Bounds on ground-state correlations in the t–J model on a chain with four-rings and six sites per cell at n = 3/4

Spin-½ electrons move on an infinite one-dimensional lattice with sites A, B, C, D, E and F in each cell, and the operators c are projected so that no site is doubly occupied. Each cell's bonds, with the far end's cell offset in brackets, are of two types:
  α: A–C, A–E, A–F, B–C, B–E, B–F
  β: A–D, D–B(1)
Coordination numbers are 4 for A and B, and 2 for C, D, E and F.

  H = Σ_bonds [−t T_ij + J(S_i·S_j − (1/4) n_i n_j)],

with T_ij = Σ_σ (c†_iσ c_jσ + h.c.), n_i = n_i↑ + n_i↓ and S_i the spin at i. Here t = 1 and J = 1.5. There are n = 3/4 electrons per site, or 9/2 per cell, and e is the ground-state energy per site. What can be proved about ⟨S(A0)·S(D0)⟩ and ⟨n(D0)⟩ and about other local means, in any ground state averaged over the translations and point symmetries of H? Sites are named by position, so B1 is site B of cell 1.

Bounds and proved ranges are rounded outwards (lower ends down, upper ends up), and a tiny safety margin can shift even round values. Percentages and ratios come from the printed numbers.

Averaging also over spin rotations changes none of the means bounded here. The state's expectation values (moments) have the given density, and obey four more kinds of constraint. Minimizing and maximizing a mean over all symmetric moments that do so is a semidefinite program, whose dual certifies the range.

Positivity: ⟨O†O⟩ ≥ 0 for every O on one bond, and for all linear combinations of the following. Operators are taken from windows: those of radius 0 to 7, counted in bonds, around the sites A0 C0 hold 2, 6, 8, 12, 16, 18, 20 and 24 sites. The largest supplies c_i. That of radius 3 supplies S_i; n_i; c†_i c_j; c_i c_j; ñ_i c_j; S_i c_j. Here a pair i, j is a bond; ñ_i = n_i − 2/3. Adjoints and all spin components are included. Positivity is also imposed for all O on the sites A0 B0 C0 D0 E0. These involve 815 moments and give e ≥ −1.1574.

Energy: a ground state lies below every trial state. Uncorrelated sites, filled at random, have energy −0.28125. A Fermi sea with one fixed spin direction on each site in a quadrupled cell (a net spin of 0.12 per site, densities that differ by up to 0.82 on equivalent sites) gives e ≤ −0.8197. Matrix-product states of bond dimension 16 and 40 give e ≤ −1.0960 and −1.1053. So the moments' energy is held below −1.1053.

Stationarity: ⟨[H, O]⟩ = 0 for every number-conserving O. A search among O of low degree gave 21 independent equations with no new moments, raising the bound to −1.1524. Examples follow. We write S_ij = ½ c†_i σ c_j + h.c. (σ being the Pauli matrices).
O = Σ_σ c†_iσ c_jσ − h.c., with i = C0, j = A0, gives after merging equivalent terms
  −2⟨n(A0)⟩ + 2⟨n(C0)⟩ − ⟨T(A0,B0)⟩ + ⟨T(C0,D0)⟩ + 2⟨T(C0,E0)⟩ − 0.375⟨n(A0) T(B0,C0)⟩ + 0.5⟨n(C0) T(A0,B0)⟩ + 1.5⟨S(A0)·S(B0,C0)⟩ − 2⟨S(C0)·S(A0,B0)⟩ − 0.5⟨n(A0) T(C0,D0)⟩ + 0.375⟨n(D0) T(A0,C0)⟩ + 2⟨S(A0)·S(C0,D0)⟩ − 1.5⟨S(D0)·S(A0,C0)⟩ − ⟨n(A0) T(C0,E0)⟩ + 0.75⟨n(C0) T(A0,E0)⟩ + 4⟨S(A0)·S(C0,E0)⟩ − 3⟨S(C0)·S(A0,E0)⟩ = 0.
Without stationarity, the moments found at the lowest and highest ⟨S(A0)·S(D0)⟩ make it −0.22 and −0.002.
O = Σ_σ c†_iσ c_jσ − h.c., with i = D0, j = A0, gives after merging equivalent terms
  −2⟨n(A0)⟩ + 2⟨n(D0)⟩ + 3⟨T(C0,D0)⟩ − ⟨T(A0,B1)⟩ − 1.5⟨n(A0) T(C0,D0)⟩ + 1.125⟨n(C0) T(A0,D0)⟩ + 6⟨S(A0)·S(C0,D0)⟩ − 4.5⟨S(C0)·S(A0,D0)⟩ − 0.375⟨n(A0) T(D0,B1)⟩ + 0.5⟨n(D0) T(A0,B1)⟩ + 1.5⟨S(A0)·S(D0,B1)⟩ − 2⟨S(D0)·S(A0,B1)⟩ = 0.
From the best trial state's unrounded means these terms are about −1.63686, 0.79844, 0.50109, 0.00020, −0.19769, 0.51193, −0.79260, 0.87899, −0.19266, −0.00782, −0.10602 and 0.24304, with sum 0.00004. Without stationarity, the moments found at the lowest and highest ⟨S(A0)·S(D0)⟩ make it 0.06 and 0.07.

Stability: the state is a ground state of H − μN for some chemical potential μ, so ⟨O†[H − μN, O]⟩ ≥ 0. This is imposed for linear combinations of one-site operators from the window of radius 3. Since μ is unknown, they have to conserve N. For Hermitian O it is the sum rule ⟨[O, [H, O]]⟩ ≥ 0:
  O = n(A0) gives 3⟨T(A0,C0)⟩ + ⟨T(A0,D0)⟩ ≥ 0;
  O = Sᶻ(A0) gives 0.75⟨T(A0,C0)⟩ − 3⟨S(A0)·S(C0)⟩ + 0.25⟨T(A0,D0)⟩ − ⟨S(A0)·S(D0)⟩ ≥ 0.

The table has the proved ranges as constraints are added, and then as some are weakened again.
constraints | ⟨S(A0)·S(D0)⟩ | ⟨n(D0)⟩ | seconds
single bonds and energy | −0.750 to 0.232 | 0.000 to 1.000 | <0.1
positivity and energy | −0.456 to 0.020 | 0.183 to 0.996 | 5
+ stationarity | −0.439 to 0.004 | 0.260 to 0.985 | 5
+ stability | −0.439 to 0.004 | 0.260 to 0.985 | 5
all four, with the mean-field ceiling −0.8197 | −0.499 to 0.122 | 0.060 to 1.000 | 4
no energy ceiling | −0.501 to 0.125 | 0.037 to 1.000 | 4
no energy ceiling and no stability | −0.501 to 0.250 | 0.035 to 1.000 | 4
For ⟨S(A0)·S(D0)⟩, stationarity narrows the range by 6.9%. With no ceiling it is 1.4 times as wide, and there stability cuts 17% of the range. For ⟨n(D0)⟩, stationarity narrows the range by 11%. With no ceiling it is 1.3 times as wide.

With all constraints, the proved ranges are these, beside uncertified values.
mean | bonds apart | proved range | best trial state | mean field
⟨n(D0)⟩ | 0 | 0.260 to 0.985 | 0.399 | 0.905
⟨n(A0)⟩ | 0 | 0.710 to 0.887 | 0.818 | 0.805
⟨n(C0)⟩ | 0 | 0.604 to 0.878 | 0.821 | 0.661
⟨T(A0,C0)⟩ | 1 | 0.126 to 0.374 | 0.194 | 0.190
⟨T(A0,D0)⟩ | 1 | 0.056 to 0.648 | 0.549 | 0.156
⟨T(A0,B0)⟩ | 2 | −0.256 to 0.303 | 0.009 | −0.056
⟨T(C0,E0)⟩ | 2 | −0.251 to 0.431 | 0.059 | 0.092
⟨T(A0,B1)⟩ | 2 | −0.375 to 0.391 | −0.0002 | 0.000
⟨S(A0)·S(D0)⟩ | 1 | −0.439 to 0.004 | −0.080 | −0.149
⟨S(A0)·S(C0)⟩ | 1 | −0.316 to −0.128 | −0.271 | −0.131
⟨S(A0)·S(B1)⟩ | 2 | −0.452 to 0.250 | −0.015 | 0.059
⟨n(A0) n(C0)⟩ | 1 | 0.485 to 0.743 | 0.667 | 0.577
⟨n(A0) n(D0)⟩ | 1 | 0.127 to 0.834 | 0.252 | 0.717
⟨n(C0) n(E0)⟩ | 2 | 0.304 to 0.813 | 0.662 | 0.481
⟨n(A0) n(B0)⟩ | 2 | 0.489 to 0.791 | 0.672 | 0.695
⟨n(A0) n(B1)⟩ | 2 | 0.422 to 0.817 | 0.654 | 0.628

The sign of the spin correlation is antiferromagnetic for ⟨S(A0)·S(C0)⟩, and left open for ⟨S(A0)·S(D0)⟩ and ⟨S(A0)·S(B1)⟩. The ranges exclude none of the mean-field values. The energy itself is known to 5.7% of the 0.8241 gained over the uncorrelated sites: −1.1524 ≤ e ≤ −1.1053.